Sums of squares for a spin-½ chain with XXZ, YIY and XZ terms

Each site n ∈ ℤ has a spin ½, with Pauli matrices Xₙ, Yₙ, Zₙ, and

H = Σₙ [XₙXₙ₊₁Zₙ₊₂ − YₙYₙ₊₂ + XₙZₙ₊₁].

Bound the ground-state energy per site, e, by writing H as a constant plus squares.

Bounds are rounded outwards (lower ones down, upper ones up), but values after ≈ are rounded to the nearest. Gaps come from the printed numbers.

Term by term, e ≥ −3. Anticommuting terms do better, with a term shared among its translates where that helps: (0.5X₁X₂Z₃ − Y₂Y₄ + 0.5X₃X₄Z₅ + X₃Z₄)² = 2.5, so e ≥ −√2.5 ≥ −1.582.

A square A†A has a nonnegative mean, and a Pauli string's lies in [−1, 1]. Write ≃ for equality once summed over translates.
A = 9 + 4X₂Z₃ + 2X₃Z₄ − 6Y₁Y₃ + 2X₂X₃Z₄ + 4X₃X₄Z₅ has A†A = 157 + 8X₂ + 72X₂Z₃ + 36X₃Z₄ − 108Y₁Y₃ + 36X₂X₃Z₄ + 72X₃X₄Z₅ ≃ 157 + 8X₁ + 108X₁Z₂ − 108Y₁Y₃ + 108X₁X₂Z₃.
The summand of H is then ≃ (1/108) A†A − 157/108 − (2/27) X₁, so e ≥ −157/108 − 2/27 = −55/36 ≈ −1.5278.

A better choice:
B = 5Y₁Y₃ + 3iZ₁Y₃ − 4Y₂Y₄ + 2X₁X₂Z₃ has B†B = 54 − 30X₁ + 20Z₁X₂X₃ − 40Y₁Y₂Y₃Y₄.
C = 12 + 3X₂Z₃ + 5X₃Z₄ − 2Y₁Y₃ − 6Y₂Y₄ + 3X₁X₂Z₃ + 5X₃X₄Z₅ has C†C = 252 + 18X₁ + 72X₂Z₃ + 120X₃Z₄ − 48Y₁Y₃ − 144Y₂Y₄ + 72X₁X₂Z₃ − 12Z₁X₂X₃ + 120X₃X₄Z₅ + 24Y₁Y₂Y₃Y₄ ≃ 252 + 18X₁ + 192X₁Z₂ − 192Y₁Y₃ + 192X₁X₂Z₃ − 12Z₁X₂X₃ + 24Y₁Y₂Y₃Y₄.
The summand of H is then ≃ (1/320) B†B + (1/192) C†C − 237/160, so e ≥ −237/160 ≈ −1.4813.

Matrix-product states of bond dimension χ give e ≤ −1.262 (χ = 2), −1.288 (χ = 4) and −1.298 (χ = 8 to 32). From its unrounded means, the best has ⟨B†B⟩ = 13 and ⟨C†C⟩ = 27. With their weights these contribute 0.041 + 0.141 = 0.182, which up to rounding is its excess over −237/160. The best product state found has −1.000, which puts the correlation energy at about 0.298. Gaps to −1.298 below are fractions of that.

A semidefinite program finds the best squares built from all strings, of limited length, in a window of sites, with leftover terms of H bounded by their size:

most factors | most sites spanned | window | strings | e ≥ | gap | time
1 | 1 | 4 | 13 | −3 | 571% | 0.01 s
1 | 1 | 12 | 37 | −3 | 571% | 0.02 s
2 | 2 | 4 | 40 | −1.606 | 103% | 0.02 s
2 | 2 | 10 | 112 | −1.526 | 77% | 0.3 s
2 | 3 | 6 | 100 | −1.431 | 45% | 0.2 s
3 | 3 | 4 | 112 | −1.496 | 66% | 0.1 s
3 | 3 | 6 | 208 | −1.395 | 33% | 2 s
2 | 3 | 10 | 184 | −1.416 | 40% | 2 s

So −1.395 ≤ e ≤ −1.298. The lower bound comes from the row (3, 3, 6), by a separate certificate that is not printed. The row (2, 3, 6) falls from −1.431 to −1.515 when the squares may not use Xₙ anywhere, −1.470 without XₙZₙ₊₁, −1.465 without Zₙ, −1.463 without YₙZₙ₊₂, −1.463 without XₙZₙ₊₂, −1.447 without XₙYₙ₊₁, −1.436 without Yₙ and −1.436 without XₙYₙ₊₂. Other strings, which it uses no more than these, were not tested.

uncertified mean | best row's optimum | trial state
XₙXₙ₊₁Zₙ₊₂ | −0.424 | −0.375
YₙYₙ₊₂ | 0.638 | 0.529
XₙZₙ₊₁ | −0.333 | −0.394
Xₙ | 0.385 | 0.410
ZₙXₙ₊₁Xₙ₊₂ | −0.435 | −0.374
YₙYₙ₊₁Yₙ₊₂Yₙ₊₃ | 0.618 | 0.526